Barta bounds for the odd (0,1) level of charges 3 and 2 in a plane at R = 5

An electron in ℝ² has H = −½Δ − 3/r_A − 2/r_B in atomic units, with A and B fixed 5 apart. With ξ = (r_A+r_B)/5 and η = (r_B−r_A)/5, the odd (0,1) state is y f(ξ)g(η), y being the coordinate across the axis, where f has no node and g has one node. We enclose its energy E without any integral.

Bounds are rounded outwards (lower ones down, upper ones up). Gaps come from the printed bounds.

For E = −(2/25)p², 2r_Ar_B(H−E) acts on fg as the sum of
X = −(ξ²−1)∂² − 3ξ∂ + p²(ξ²−1) − 25ξ and Y = −(1−η²)∂² + 3η∂ + p²(1−η²) − 5η.
X's lowest eigenvalue α and Y's second β grow with p and cancel at this level, so α + β ≥ 0 at some p proves E ≥ −(2/25)p². Barta's inequality, applied between the nodes, keeps them within the ranges of Xf/f and Yg/g for trial functions with the right numbers of nodes. These ratios have poles unless Xf and Yg vanish at the nodes.

From below, take p = 4.36, t = (ξ−1)/(ξ+1) in [0,1), and f = (ξ+1)^(1.37) e^(−4.36ξ)h(t). Then Xf/f has the term (8.72×2.87 − 25)ξ ≥ 0.0264, and the rest is −14.0014 − 2.5619t − [t(1−t)²h″ + (1.5 − 16.7t − 2.24t²)h′]/h. Put h = exp(∫v dt) with v = 0.15. That makes the rest
−14.2264 − 0.0794t + 0.381t² − 0.0225t³,
whose turning and end values are −14.2264 at t = 0, −14.2306 at 0.11 and −13.9473 at 1. Adding the ξ term's 0.0264, α ≥ −14.205.
Put g = (η−0.74)exp(∫v dη) with v = ℓ + (η−0.74)(3.3 − 0.36η − 0.79η²), where ℓ ≈ 2.4536 has the least degree that makes Yg vanish at 0.74. Then Yg/g = 19.0096 − 5η − 19.0096η² − (1−η²)(3.5665 + 0.5318η + 10.3544η² + 1.5837η³ − 5.5845η⁴ − 0.3549η⁵ + 0.6241η⁶) + 3η(0.0116 + 3.5664η + 0.2246η² − 0.79η³) − (−0.0313 − 5.6272η − 8.18η² + 0.72η³ + 1.58η⁴), the last bracket coming from differentiating the factor (η−0.74). That is
15.4744 + 0.1301η − 6.9183η² − 1.0981η³ + 11.9889η⁴ + 1.9386η⁵ − 6.2086η⁶ − 0.3549η⁷ + 0.6241η⁸,
whose turning and end values are 14.3448 at η = −1, 14.4190 at −0.92, 14.2512 at −0.67, 15.4750 at 0.01, 14.2302 at 0.63 and 15.5762 at 1. So β ≥ 14.230, α + β ≥ 0.025, and E ≥ −(2/25)(4.36)² ≥ −1.521. Here and below, coefficients are shown rounded, but each step and value uses the exact ones.

From above, take p = 4.31, and f = (ξ+1)^(1.4) e^(−4.31ξ)h(t). Then Xf/f has the term (8.62×2.9 − 25)ξ ≤ −0.002, and the rest is −14.168 − 2.66t − [t(1−t)²h″ + (1.5 − 16.44t − 2.3t²)h′]/h. Put h = exp(∫v dt) with v = 0.14. That makes the rest
−14.378 − 0.378t + 0.3612t² − 0.0196t³,
whose turning and end values are −14.3780 at t = 0, −14.4799 at 0.55 and −14.4144 at 1. Adding the ξ term's −0.002, α ≤ −14.380.
Put g = (η−0.68)exp(∫v dη) with v = ℓ + (η−0.68)(3.57 + 0.93η − 0.03η²), where ℓ ≈ 1.8973 has the least degree that makes Yg vanish at 0.68. Then Yg/g = 18.5761 − 5η − 18.5761η² − (1−η²)(3.2188 − 1.2147η + 7.5315η² + 5.6156η³ + 0.7270η⁴ − 0.0570η⁵ + 0.0009η⁶) + 3η(−0.5303 + 2.9376η + 0.9504η² − 0.03η³) − (1.5596 − 1.9346η − 7.2η² − 1.86η³ + 0.06η⁴)
= 13.7977 − 3.4415η − 6.8760η² − 2.1191η³ + 6.6545η⁴ + 5.6726η⁵ + 0.7261η⁶ − 0.0570η⁷ + 0.0009η⁸,
whose turning and end values are 14.2482 at η = −1, 14.3057 at −0.84, 14.2984 at −0.67, 14.3251 at −0.39, 9.9228 at 0.69 and 14.3582 at 1. So β ≤ 14.359, α + β ≤ −0.021, and E ≤ −(2/25)(4.31)² ≤ −1.486.

At p = 4.36, α's floor −14.205 becomes −16.54 without the coefficient 0.15. At p = 4.36, β's floor 14.230 becomes 12.60 with the node 0.74 at 0.69, 12.63 with the node 0.74 at 0.79, −2.89 without the coefficient 3.3, 12.46 without the coefficient −0.36 and 12.55 without the coefficient −0.79. Without (ξ+1)^(1.37), Xf/f would fall like −11.92ξ and give no bound.

Tuning p, the nodes and the polynomials in the two exponents, of the listed degrees in t and η, gives these bounds on E. It starts from a fit to the finite-difference results below. The slack is how far the floors lie under α and β at the true p.
degrees | lower | upper | gap/(−E) | slack under α, β | time
0, 1 | −4.14 | −1.13 | 201% | 2, 10 | 60 ms
0, 2 | −1.74 | −1.41 | 22% | 2, 0.6 | 0.1 s
1, 3 | −1.540 | −1.492 | 3.2% | 0.002, 0.5 | 0.1 s
1, 4 | −1.514 | −1.492 | 1.5% | 0.002, 0.2 | 0.2 s
2, 5 | −1.5018 | −1.4978 | 0.27% | 0.0002, 0.02 | 0.1 s
3, 7 | −1.50012 | −1.49916 | 0.064% | <10⁻⁶, 0.005 | 0.1 s
4, 9 | −1.49974 | −1.49950 | 0.016% | <10⁻⁶, 0.001 | 0.2 s

Finite differences, uncertified, give E ≈ −1.49963 and α = −β ≈ −14.33, with g vanishing at η ≈ 0.726.